Three bosons on a ring with a barrier

Three bosons (ħ = m = 1) move in the continuum on a ring of circumference 12, with −6 ≤ x ≤ 6, in the potential v(x) = 2χ[−0.25, 0.25], where χ is 1 on its interval and 0 elsewhere. They have the Gaussian repulsion w(r) = exp(−4r²) along the chord r = (12/π)|sin(πΔx/12)|. E is the lowest level without flux. What does a flux Φ of half a quantum do?

Bounds, including those on one-particle levels, are rounded outwards (lower ones down, upper ones up). Gaps come from the printed numbers.

The lowest one-particle levels are:
Φ | orbital | free wavenumber | energy to first order in v | certified at least
0 | 1 | 0 | 0 + 0.083 | 0.026
0 | 2, 3 | ±(1/6)π | 0.137 + 0.083 ± 0.082 | 0.137, 0.242
0 | 4, 5 | ±(1/3)π | 0.548 + 0.083 ± 0.080 | 0.551, 0.692
½ | 1, 2 | ±(1/12)π | 0.034 + 0.083 ± 0.083 | 0.034, 0.106
Dropping w gives E ≥ 3 × 0.026 = 0.078.

A preliminary trial state gives E ≤ 0.26. Bazley's inequality w ≥ P[P(w + c)⁻¹P]⁻¹P − c holds for any projection P and shift c > 0. If P keeps the orbital products with energy under the cutoff 0.26 + 3c, all others stay at or above 0.26, and a finite matrix gives the bound. Projected singly, the pairs in the orbitals (1,1,1), even or odd under exchange, would trade means for harmonic means:
pair | number | ⟨w⟩ | 1/⟨1/(w + 0.1)⟩ − 0.1
(1,1) even | 3 | 0.098 | 0.018
First order is about 0.078 + 3 × 0.098 ≈ 0.372. The cutoff 0.56 keeps eight states and gives 0.142. The best trial state's main configurations in the first eight orbitals have these uncertified weights.
orbitals | energy | in that matrix's lowest state | in the best trial state
(1,1,1) | 3 × 0.026 = 0.078 | 0.9700 | 0.8004
(1,2,2) | 0.026 + 2 × 0.137 = 0.300 | 0.0162 | 0.0851
(1,1,3) | 2 × 0.026 + 0.242 = 0.294 | 0.0107 | 0.0797
(1,3,3) | 0.026 + 2 × 0.242 = 0.510 | 0.0031 | 0.0133
(1,4,4) | 0.026 + 2 × 0.551 = 1.128 | left out | 0.0045
(2,3,4) | 0.137 + 0.242 + 0.551 = 0.930 | left out | 0.0038
(2,2,5) | 2 × 0.137 + 0.692 = 0.966 | left out | 0.0026
all others | – | under 0.0005 | 0.0106

Rayleigh–Ritz gives upper bounds, and gaps are relative to w's effect, 0.172.
c | cutoff | states | lower | upper | gap | time
0.1 | 0.56 | 8 | 0.14 | 0.29 | 87% | 20 ms
0.3 | 1.16 | 22 | 0.191 | 0.266 | 44% | 20 ms
0.7 | 2.36 | 61 | 0.223 | 0.258 | 20% | 30 ms
1.5 | 4.76 | 169 | 0.2428 | 0.2521 | 5.4% | 40 ms
3 | 9.26 | 450 | 0.2482 | 0.2509 | 1.6% | 90 ms
7 | 21.26 | 1509 | 0.25009 | 0.25028 | 0.11% | 1.1 s
At the fixed cutoff 9.26, c = 0.15 gives 0.2268, c = 1.5 gives 0.2460, c = 3 gives 0.2482 and c = 3.3 gives only the omitted states' 9.26 − 3 × 3.3 = −0.64. Altogether 0.25009 ≤ E ≤ 0.25028.

The same method encloses the other state.
state | bound without w | main orbitals and weight | lower | upper | minus E
lowest level at Φ = ½ | 0.102 | (1,1,1), 71% | 0.29351 | 0.29368 | [0.04323, 0.04359]
The flux raises the ground state by between 0.04323 and 0.04359.

Other repulsions give:
w | ground state at Φ = 0 | at Φ = ½ | shift
0.1 exp(−4r²) | [0.10673, 0.10683] | [0.13440, 0.13449] | [0.02757, 0.02776]
0.25 exp(−4r²) | [0.14101, 0.14142] | [0.17331, 0.17373] | [0.03189, 0.03272]
0.5 exp(−4r²) | [0.1858, 0.1871] | [0.2236, 0.2249] | [0.0365, 0.0391]
1.5 exp(−4r²) | [0.2900, 0.2937] | [0.3355, 0.3391] | [0.0418, 0.0491]